Uncertainty principles compared for a Coulomb potential with a 1/r³ core in three dimensions

(a) A particle in three dimensions has H = −∇² + V with V = 1/(4r³) − 8/r (ħ²/2m = 1). E₀ is its lowest energy. Find which inequalities for the kinetic energy T bound E₀, and how well.
(b) E₀ is its lowest energy with angular momentum ℓ = 1. The rest is as in (a).
(c) E₀ is its lowest energy with angular momentum ℓ = 3. The rest is as in (a).

Bounds are rounded outwards (lower ones down, upper ones up). Gaps and percentages come from the rounded numbers as printed.

(a) The ground state has no node, so work among radial states. Here ∇²ψ = ψ″ + 2ψ′/r, with weight r².

The radial field r^q has divergence (q + 2)r^(q − 1), so Cauchy–Schwarz gives 4T⟨r^(2q)⟩ ≥ (q + 2)²⟨r^(q − 1)⟩². The power means ⟨r^k⟩^(1/k) grow with k.

Hardy, q = −1. T ≥ (1/4)⟨1/r²⟩, so H ≥ U = −8/r + 1/(4r²) + 1/(4r³), and
  r³(U + 301/20) = 301r³/20 − 8r² + r/4 + 1/4 = (r − 1/3)²(301r/20 + 43/30) + (3/5)(r − 7/18)² ≥ 0
gives E₀ ≥ −301/20 = −15.05.

Coulomb, q = 0. With s = 1/⟨1/r⟩, T ≥ 1/s², while ⟨1/r⟩ = 1/s and ⟨1/r³⟩ ≥ 1/s³. So ⟨H⟩ ≥ F = −8/s + 1/s² + 1/(4s³), and
  s³(F + 61/6) = 61s³/6 − 8s² + s + 1/4 = (61/6)s(s − 9/20)² + (23/20)(s − 847/1840)² + 18591/2944000 ≥ 0
gives E₀ ≥ −61/6 > −10.17.

Heisenberg, q = 1. With s = √⟨r²⟩, T ≥ 9/(4s²). But ⟨1/r⟩ ≥ 1/s points the wrong way for −8/r, so the minimum of −8/s + 9/(4s²) + 1/(4s³), about −6.108, is not shown to be a bound. Numerically it lies above E₀.

Upper bound. The mean energy of any trial state is at least E₀. Take ψ = φ = r^(4/3) e^(−10r/3), so that ψ′/φ = 4/(3r) − 10/3. Averaging over the normalized φ², ⟨rⁿ⁺¹⟩/⟨rⁿ⟩ = (3n + 17)/20, so ⟨1/r³⟩ = 500/77, ⟨1/r²⟩ = 200/77 and ⟨1/r⟩ = 10/7. Then
  kinetic = ⟨100/9 − 80/(9r) + 16/(9r²)⟩ = 100/9 − 800/63 + 3200/693 = 100/33
  potential = ⟨−8/r + 1/(4r³)⟩ = −80/7 + 125/77 = −755/77
and E₀ ≤ 100/33 − 755/77 = −1565/231 < −6.77.

So −10.17 ≤ E₀ ≤ −6.77, a gap of 50% of the binding energy. Numerically (uncertified) E₀ ≈ −6.847. On the same scale the lower bounds −15.05 and −10.17 miss it by 120% and 49%, and the upper by 1.1%.

(b) Writing ψ = rYf(r), with Y a spherical harmonic, makes f a radial function in 5 dimensions, with ∇²f = f″ + 4f′/r and weight r⁴.

The radial field r^q has divergence (q + 4)r^(q − 1), so Cauchy–Schwarz gives 4T⟨r^(2q)⟩ ≥ (q + 4)²⟨r^(q − 1)⟩².

Hardy, q = −1. T ≥ (9/4)⟨1/r²⟩, so H ≥ U = −8/r + 9/(4r²) + 1/(4r³), and
  r³(U + 153/25) = 153r³/25 − 8r² + 9r/4 + 1/4 = (r − 7/10)²(153r/25 + 2851/6500) + (841/6500)(r − 151/290)² ≥ 0
gives E₀ ≥ −153/25 = −6.12.

Coulomb, q = 0. With s = 1/⟨1/r⟩, T ≥ 4/s², while ⟨1/r⟩ = 1/s and ⟨1/r³⟩ ≥ 1/s³. So ⟨H⟩ ≥ F = −8/s + 4/s² + 1/(4s³), and
  s³(F + 19/5) = 19s³/5 − 8s² + 4s + 1/4 = (19/5)s(s − 11/10)² + (9/25)(s − 5/6)² + s/500 ≥ 0
gives E₀ ≥ −19/5 = −3.8.

Heisenberg, q = 1. With s = √⟨r²⟩, T ≥ 25/(4s²). But ⟨1/r⟩ ≥ 1/s points the wrong way for −8/r, so the minimum of −8/s + 25/(4s²) + 1/(4s³), about −2.498, is not shown to be a bound. Numerically it lies above E₀.

Upper bound. Take f = φ = r^(1/3) e^(−2r), so that f′/φ = 1/(3r) − 2. Averaging over the normalized φ², ⟨rⁿ⁺¹⟩/⟨rⁿ⟩ = (3n + 17)/12, so ⟨1/r³⟩ = 108/77, ⟨1/r²⟩ = 72/77 and ⟨1/r⟩ = 6/7. Then
  kinetic = ⟨4 − 4/(3r) + 1/(9r²)⟩ = 4 − 8/7 + 8/77 = 228/77
  potential = ⟨−8/r + 1/(4r³)⟩ = −48/7 + 27/77 = −501/77
and E₀ ≤ 228/77 − 501/77 = −39/11 < −3.545.

So −3.800 ≤ E₀ ≤ −3.545, a gap of 7.2% of the binding energy. Numerically (uncertified) E₀ ≈ −3.5502. On the same scale the lower bounds −6.120 and −3.800 miss it by 72% and 7.0%, and the upper by 0.15%.

(c) Writing ψ = r³Yf(r), with Y a spherical harmonic, makes f a radial function in 9 dimensions, with ∇²f = f″ + 8f′/r and weight r⁸.

The radial field r^q has divergence (q + 8)r^(q − 1), so Cauchy–Schwarz gives 4T⟨r^(2q)⟩ ≥ (q + 8)²⟨r^(q − 1)⟩².

Hardy, q = −1. T ≥ (49/4)⟨1/r²⟩, so H ≥ U = −8/r + 49/(4r²) + 1/(4r³), and
  r³(U + 13/10) = 13r³/10 − 8r² + 49r/4 + 1/4 = (13/10)r(r − 31/10)² + (3/50)(r − 81/40)² + 317/80000 ≥ 0
gives E₀ ≥ −13/10 = −1.3.

Coulomb, q = 0. With s = 1/⟨1/r⟩, T ≥ 16/s², while ⟨1/r⟩ = 1/s and ⟨1/r³⟩ ≥ 1/s³. So ⟨H⟩ ≥ F = −8/s + 16/s² + 1/(4s³), and
  s³(F + 1) = s³ − 8s² + 16s + 1/4 = s(s − 4)² + 1/4 ≥ 0
gives E₀ ≥ −1.

Heisenberg, q = 1. With s = √⟨r²⟩, T ≥ 81/(4s²). But ⟨1/r⟩ ≥ 1/s points the wrong way for −8/r, so the minimum of −8/s + 81/(4s²) + 1/(4s³), about −0.7882, is not shown to be a bound. Numerically it lies above E₀.

Upper bound. Take f = φ = r^(1/16) e^(−r), so that f′/φ = 1/(16r) − 1. Averaging over the normalized φ², ⟨rⁿ⁺¹⟩/⟨rⁿ⟩ = (8n + 73)/16, so ⟨1/r³⟩ = 4096/181545, ⟨1/r²⟩ = 256/3705 and ⟨1/r⟩ = 16/65. Then
  kinetic = ⟨1 − 1/(8r) + 1/(256r²)⟩ = 1 − 2/65 + 1/3705 = 3592/3705
  potential = ⟨−8/r + 1/(4r³)⟩ = −128/65 + 1024/181545 = −71296/36309
and E₀ ≤ 3592/3705 − 71296/36309 < −0.994089.

So −1.000000 ≤ E₀ ≤ −0.994089, a gap of 0.59% of the binding energy. Numerically (uncertified) E₀ ≈ −0.9941400. On the same scale the lower bounds −1.300000 and −1.000000 miss it by 31% and 0.59%, and the upper by 0.0051%.